Spin-polarized electrons in the n = 0 Landau level at ν = 1/9 with finite-thickness Coulomb repulsion: bounds in the thermodynamic limit

Spin-polarized electrons are restricted to the n = 0 Landau level of the infinite plane, at filling ν = 1/9. In units of the magnetic length ℓ and e²/ℓ, the potential's Fourier transform is 2πf(q)/q with f = (8 + (9/2) q + (3/4) q²)/[8(1 + (1/2) q)³], the level's form factor is F(q) exp(−q²/4) with F = 1, and a uniform background cancels the q = 0 term. Bound e, the least energy per particle of a translation-invariant state.

Bounds are rounded outwards (lower ones down, upper ones up). Gaps come from the printed numbers.

A full level has the exchange energy −X, with X = ½∫ f F² exp(−q²/2) dq ≈ 0.382369 (rounded up), and uniform Hartree–Fock has e₀ = −νX ≈ −0.04249. Fourier components b_G of the local filling add Σ b_G² U(G)/(2ν), where U is the direct minus the exchange potential. These periodic states (the crystals are triangular), averaged over translations, bound e from above. Each shows its first shells with |b_G| > 0.002, with U at the unrounded G, and r collects the other shells and the rounding.
Stripes of wave number 0.95, G ≈ 0.95, 1.90, 2.85: e₀ + (9/2)·[2·0.109²·(−0.328) + 2·0.102²·(−0.453) + 2·0.092²·(−0.341) + r] ≤ −0.173, with r ≈ −0.0061.
Electron crystal, G ≈ 0.90, 1.56, 1.80: e₀ + (9/2)·[6·0.091²·(−0.289) + 6·0.061²·(−0.475) + 6·0.050²·(−0.463) + r] ≤ −0.20589, with r ≈ −0.004404.
Two-electron bubbles, G ≈ 0.63, 1.10, 1.27: e₀ + (9/2)·[6·0.090²·0.068 + 6·0.057²·(−0.407) + 6·0.044²·(−0.454) + r] ≤ −0.116, with r ≈ −0.0065.
Three-electron bubbles, G ≈ 0.52, 0.90, 1.04: e₀ + (9/2)·[6·0.090²·0.380 + 6·0.057²·(−0.289) + 6·0.043²·(−0.379) + r] ≤ −0.034, with r ≈ −0.0068.

The pair projector on relative angular momentum m has the Fourier transform 4π L_m(q²) exp(−q²/2), with Laguerre's L_m. A positive-definite interaction costs at least its Hartree energy less its self-energy, which for that projector is ν − (−1)^m per particle. Pairs with even m don't occur, so their energies can be changed freely, and the others can be lowered. So add any pair energies w_m with w_m ≤ 0 for odd m and P(q) = f F² + 2q Σ w_m L_m(q²) ≥ 0 for q ≥ 0. Then e ≥ −X − (8/9) Σ_even w_m + (10/9) Σ_odd w_m.
With w₀, …, w₂ = −0.19, −0.05, 0, Σ w_m L_m(x) = −0.24 + 0.05 x, at x = q². An exact root count shows P ≥ 0, with a local minimum of 0.00061 at q ≈ 1.48. So e ≥ −0.382369 + (−8/9)·(−0.19) + (10/9)·(−0.05) ≥ −0.26904.
With w₀, …, w₈ = −0.31898, −0.12934, −0.06493, −0.03541, −0.01885, −0.0099, −0.00435, −0.00165, 0, Σ w_m L_m(x) = −0.58341 + 0.52798 x − 0.48316 x²/2! + 0.35456 x³/3! − 0.19135 x⁴/4! + 0.07065 x⁵/5! − 0.0159 x⁶/6! + 0.00165 x⁷/7!, at x = q². An exact root count shows P ≥ 0, with local minima of 2.9×10⁻⁶ at q ≈ 0.99, 2.3×10⁻⁵ at q ≈ 1.98, 0.0011 at q ≈ 3.08 and 0.40 at q ≈ 4.38. So e ≥ −0.382369 + (−8/9)·(−0.40711) + (10/9)·(−0.1763) ≥ −0.21639.

The table gives nearly the best such bound, with w_m to six places, as more m are used, so its rows are separate certificates that can beat the more coarsely rounded working above. It also describes the dual optimum (uncertified): the rings where P = 0, which carry all its structure factor, and its pairs per particle in each channel, which would be 2/9 without correlations.
m ≤ | e ≥ | gap | first rings, q | pairs, m = 1, 3, … | time
0 | −0.38237 | 108% | – | – | 0.1 s
2 | −0.26878 | 38% | 1.50 | 0 | 0.4 s
4 | −0.23629 | 19% | 1.20, 2.67 | 0, 0 | 0.3 s
6 | −0.22272 | 10% | 1.06, 2.22, 3.60 | 0, 0, 0 | 0.2 s
8 | −0.21637 | 6.4% | 0.98, 1.97, 3.08 | 0, 0, 0, 0 | 0.3 s
12 | −0.21199 | 3.7% | 0.92, 1.73, 2.58 | 0, 0, 0, 0 | 0.3 s
20 | −0.21140 | 3.4% | 0.90, 1.66, 2.43 | 0, 0, 0, 0 | 0.7 s
32 | −0.21131 | 3.3% | 0.90, 1.64, 2.22 | 0, 0, 0, 0 | 1 s
So −0.21131 ≤ e ≤ −0.20589, with the lower bound from the row m ≤ 32, whose own certificate isn't printed. Gaps are shares of e₀ − (−0.20589) = 0.1634, and include the trial state's error.

Other fillings, with m ≤ 20:
ν | e ≥ | e ≤ | best state tried
1/6 | −0.24599 | −0.23605 | electron crystal
1/4 | −0.28229 | −0.26431 | electron crystal
1/3 | −0.30789 | −0.28137 | electron crystal
2/5 | −0.32320 | −0.29091 | electron crystal
1/2 | −0.34081 | −0.30249 | electron crystal